The lowest [3,1]G° level of four electrons on a many-valley donor of charge 10, by projecting the repulsion

In an isotropic effective-mass model, four electrons with spin and valley labels are bound to a fixed charge Z = 10. In the continuum and in effective hartree, H = Σᵢ(pᵢ²/2 − 10/rᵢ) + Σᵢ<ⱼ 1/rᵢⱼ. The sector [3,1]G° has an orbital function of Young symmetry [3,1] (three electrons can share an orbital, but not four), L = 4 and odd parity, with multiplets at E₁ ≤ E₂ ≤ …. Enclose E₁.

Bounds and ranges are rounded outwards (lower ends down, upper ends up), with the blocks' levels rounded down. The shares kept and each step's gap come from the printed numbers.

Without repulsion the orbitals lie at −50/n², and [3,1]G° begins with 1s²2p5g (two levels) at −114.5. So E₁ ≥ −114.5. As Z → ∞ the lowest level becomes 1s²2p5g. The hydrogenic Slater integrals of 1s²2p5g, in units of Z, are F⁰ = 5/8 for 1s²; F⁰ = 59/243, G¹ = 112/2187 for 1s2p; F⁰ = 0.04000, G⁴ = 325/3265173504 for 1s5g; F⁰ = 0.03999, F² = 0.002634, G³ = 1.267×10⁻⁴, G⁵ = 8.897×10⁻⁵ for 2p5g.

For a projector P on pair functions, Cauchy–Schwarz gives 1/r₁₂ ≥ P(P r₁₂ P)⁻¹P (Bazley). With a single function this replaces ⟨1/r₁₂⟩ by 1/⟨r₁₂⟩. At Z = 10 the six pairs of 1s²2p5g [3,1]G° are:
pair | number | ⟨1/r₁₂⟩ | ⟨r₁₂⟩ | share kept
1s² [2]S | 1 | F⁰ = 6.250 | 0.2188 | 73%
1s2p [1,1]P° | 1.5000 | F⁰ − G¹/3 = 2.257 | 0.5381 | 82%
1s2p [2]P° | 0.5000 | F⁰ + G¹/3 = 2.599 | 0.5108 | 75%
1s5g [1,1]G | 0.1667 | F⁰ − G⁴/9 = 0.4000 | 2.754 | 91%
1s5g [2]G | 1.8333 | F⁰ + G⁴/9 = 0.4000 | 2.754 | 91%
2p5g [1,1]G° | 0.3333 | F⁰ − F²/5 + G³/21 − G⁵/33 = 0.3947 | 2.798 | 91%
2p5g [2]G° | 0.6667 | F⁰ − F²/5 − G³/21 + G⁵/33 = 0.3946 | 2.798 | 91%
Summed over pairs, that keeps 9.42 of a repulsion of 12.1.

Let P cover all pairs from 1s, 2p, 5g, so that an electron outside this set feels no repulsion. Lower all omitted orbitals of each l to the first of them, written for instance ≥6g (Fox). This comparison Hamiltonian splits into blocks. The inner block, with all four in the set, has 22 states, starting at −105.062. The others have infinitely degenerate levels. Here are the lowest few, one for each symmetry of the core, which is named by its largest component:
1s²2p [2,1]P° + ≥6g: −104.146 − 50/36 ≥ −105.535
1s²2p [3]P° + ≥6g: −103.997 − 50/36 ≥ −105.386
1s² [2]S + ≥3d, ≥4f: −95.412 − 50/9 − 50/16 ≥ −104.093
1s²5g [2,1]G + ≥3p: −96.686 − 50/9 ≥ −102.242
The first undercuts −105.062, so E₁ ≥ −105.535.

Next we add hydrogenic shells or compact orbitals r^(l+j) exp(−20r), j = 0, 1, …, whose one-electron levels are also replaced by lower bounds. Compact (1,1) means one s and one p in all. At each step E₁ lies above the lesser of the two block columns, and below full CI in the same orbitals, all verified in interval arithmetic. Gaps are relative to 11.453, the best CI energy's rise above −114.5, and times leave out the integrals and the other moves.
step | added | states | inner block's lowest level | lowest other block | CI | gap | seconds | other moves tried, and their gaps
1 | 1s, 2p, 5g | 22 | −105.062 | [2,1]P° + ≥6g at −105.535 | −102.370 | 28% | 0.2 | –
2 | compact (1,1) | 84 | −103.940 | [2,1]P° + ≥6g at −104.412 | −102.460 | 17% | 0.06 | 6g–7g: 23%
3 | 6g–7g | 936 | −104.008 | [2,1]P° + ≥8g at −103.805 | −102.635 | 12% | 0.3 | compact (2,2,1): 12%
4 | compact (2,2,1) | 2868 | −103.612 | [2,1]P° + ≥8g at −103.408 | −102.763 | 7.4% | 0.7 | 3p, 8g: 9.0%
5 | 3p, 8g | 7424 | −103.514 | [2,1]P° + ≥9g at −103.146 | −102.967 | 4.8% | 1.8 | compact (3,3,2,1): 5.0%
6 | compact (3,3,2,1) | 23286 | −103.346 | [2,1]P° + ≥9g at −102.978 | −103.018 | 2.9% | 6.6 | 4p, 9g: 4.3%
7 | compact (5,4,3,2) | 58886 | −103.261 | [2,1]P° + ≥9g at −102.893 | −103.047 | 1.9% | 17 | 4p, 9g: 2.5%
Step 3 moves the limiting block's ≥6g to ≥8g, worth 50(1/36 − 1/64) = 0.608, and the bound, now set by the inner block, gains 0.404. Thus −103.261 ≤ E₁ ≤ −103.047, from step 7.

These diagnostics are uncertified, and use unrounded values. The last CI state's repulsion of 10.7 comes mainly from the pair symmetries below. The fourth column is the share that the projection misses in each step's own CI state. The last is how far the lowest inner level, whichever state that then is, falls if this symmetry's repulsion is dropped.
symmetry | pairs | repulsion | missed at steps 1–7 | fall
[2]S | 1.00 | 5.92 | 27%, 6.5%, 6.5%, 3.2%, 3.2%, 2.3%, 1.8% | 5.97
[1,1]P° | 1.50 | 2.90 | 18%, 12%, 12%, 5.7%, 3.3%, 1.5%, 0.66% | 3.00
[2]P° | 0.50 | 1.08 | 25%, 15%, 15%, 7.0%, 4.6%, 2.2%, 1.4% | 4.24
[2]G | 1.83 | 0.514 | 9.2%, 9.2%, 0.21%, 0.21%, 0.20%, 0.20%, 0.20% | 0.627
[2]G° | 0.67 | 0.185 | 9.4%, 9.4%, 0.69%, 0.70%, 0.94%, 0.93%, 0.92% | 0.244
[1,1]G° | 0.33 | 0.0925 | 9.4%, 9.4%, 0.69%, 0.70%, 0.95%, 0.94%, 0.93% | 0.177
In all 0.15 is missed, 74% of it in [2]S pairs, against a last gap of 0.214. Traces aside, the CI state (in brackets, the inner block's) has 2.000 (2.000) s, 1.000 (1.000) p and 1.000 (1.000) g electrons, and in unscreened orbitals it includes 67% (69%) 1s²2p5g, 28% (27%) 1s²2p6g, 2.9% (2.3%) 1s²3p5g and 1.2% (0.86%) 1s²3p6g.

A core with L = 0 and even parity can't couple with a free electron to G°. The [3,1]G° continuum starts at the lowest [2,1]P° level of three electrons, which a separate calculation puts in [−102.11, −102.10]. So E₁ is bound by 0.93 to 1.17. With the inner block's next level in place of its lowest, the lower bound on E₂ first clears −103.047 at step 7, with −102.995, which proves E₂ − E₁ ≥ 0.052.

Beyond first order, Δ = E₁ + (229/200)Z² − 1.21299Z lies in [−0.891, −0.676]. Projection and CI at other charges give:
Z = 6 (1s, 2p, 3d, 5g–7g + 14 compact): E₁ in [−34.874, −34.481], Δ in [−0.932, −0.538]
Z = 18 (1s, 2p–3p, 5g–6g + 14 compact): E₁ in [−350.198, −349.798], Δ in [−1.052, −0.651]